Frustrated O(3) quantum rotors on the triangular lattice

Each site of the infinite triangular lattice has a unit vector n with 3 components, whose squared angular momentum L² has levels l(l + 1). A site has 6 neighbours.
H = ½ Σ L_i² + Σ_⟨ij⟩ n_i·n_j.
Bound the ground-state energy per site, e.

Bounds are rounded outwards (lower ones down, upper ones up). Gaps come from the printed bounds.

Write the coupling as −3n·γn, where the matrix γ has −1/6 on bonds. Since (Σ n)² ≥ 0 on each triangle, −1 ≤ γ ≤ 1/2, and dropping L² gives e ≥ −3/2. Next give each bond the share |γ_ij| of its ends' kinetic energy. Its ground state is rotation invariant, and there it is |γ_ij| times the pendulum L² − 6 cos θ, with cos θ = −n_i·n_j, which is tridiagonal on the zonal harmonics C_l, since cos θ C_l = ((l + 1)C_(l+1) + l C_(l−1))/(2l + 1). Its off-diagonal entries are negative, so putting any positive numbers in place of the C_l bounds it by the least ratio of a row's value to its C_l. Successive ratios C_l/C_(l−1) = 0.51, 0.285, 0.177, 0.136, 1, 1, … give at least −3.062. The shares add up to ½ per site, so e ≥ −1.531.

Completing a square gives L_i² ≥ div F_i − F_i² for any tangent field F_i. For a matrix B = b(γ), let F_i be the part of (Bn)_i tangent to the sphere, and s = n_i·(Bn)_i. Then L_i² ≥ 2(B_ii − s) + s² − (Bn)_i², and s² − 2s ≥ −1. What is left of H is a quadratic form in unit vectors, which its extreme eigenvalue bounds, so
e ≥ tr b − 1/2 − ½ max(b² + 6γ),
with the trace taken per site and the maximum over −1 ≤ γ ≤ 1/2. Closed walks give tr γ² = 6/6² = 1/6, tr γ³ = −12/6³ = −1/18, tr γ⁴ = 90/6⁴, tr γ⁵ = −360/6⁵ and tr γ⁶ = 2040/6⁶, while tr γ = 0.
b = 1.53 − 1.56γ has tr b = 1.53 and b² + 6γ = 2.3409 + 1.2264γ + 2.4336γ² ≤ 3.563, so e ≥ −0.752.
b = 1.75 − 1.96γ − 0.96γ² has tr b = 1.59 and b² + 6γ = 3.0625 − 0.86γ + 0.4816γ² + 3.7632γ³ + 0.9216γ⁴ ≤ 3.281, so e ≥ −0.551.
b = 1.78 − 1.78γ − 1.4γ² − 0.87γ³ has tr b = 1.595 and b² + 6γ = 3.1684 − 0.3368γ − 1.8156γ² + 1.8868γ³ + 5.0572γ⁴ + 2.436γ⁵ + 0.7569γ⁶ ≤ 3.186, so e ≥ −0.498.
The spherical model's b = √(3 − 6γ) has tr b ≥ 1.5741 by Gauss quadrature, so e ≥ −0.426.

From above, independent rotors with |ψ|² = exp(κ cos θ), about axes that sum to zero on each triangle, have ⟨cos θ⟩ = m(κ) = coth κ − 1/κ and energy ¼κm − (3/2)m². At κ = 2.6, m = 0.6265 and e ≤ −0.181. Let |ψ|² be the distribution of the directions of Gaussian vectors, each component with covariance R = (3 + 0.15 − 6γ)^(−1/2). Their correlation ρ ≤ −0.1649 across bonds gives ⟨n_i·n_j⟩ = (8/(3π))ρ ₂F₁(½, ½; 5/2; ρ²) ≤ −0.1403. The kinetic energy is ⅛ of the Fisher information under rotations, which forgetting the lengths can't raise. So it is at most ¾(R_ii (R⁻¹)_ii − 1) ≤ 0.1779, and e ≤ 0.1779 − 3 × 0.1403 ≤ −0.243.

The table collects the lower bounds, by the degree of b. Gaps to −0.243 are relative to the best trial state's |e|, 0.243.
method | e ≥ | gap | seconds
single bonds | −1.531 | 530% | –
degree 1 | −0.752 | 209% | 0.01
degree 2 | −0.551 | 127% | 0.009
degree 3 | −0.498 | 105% | 0.01
degree 5 | −0.453 | 86% | 0.03
degree 8 | −0.435 | 79% | 0.1
square root | −0.426 | 75% | 0.06
So −0.426 ≤ e ≤ −0.243. Second-order perturbation theory gives −(3 × 1)/6 ≈ −0.500, below the proved floor.

With N components, the coupling scaled as N(N − 1), and the better lower bound's gap relative to the size of the upper bound:
N | factor | e ≥ (bonds) | e ≥ (square root) | e ≤ | state | gap
2 | 1/3 | −0.536 | −0.171 | −0.070 | Gaussian | 144%
5 | 10/3 | −4.93 | −1.26 | −0.90 | Gaussian | 40%
9 | 12 | −17.32 | −4.19 | −3.50 | Gaussian | 20%
16 | 40 | −57.00 | −13.44 | −12.13 | Gaussian | 11%
32 | 496/3 | −233.67 | −54.26 | −51.39 | Gaussian | 5.6%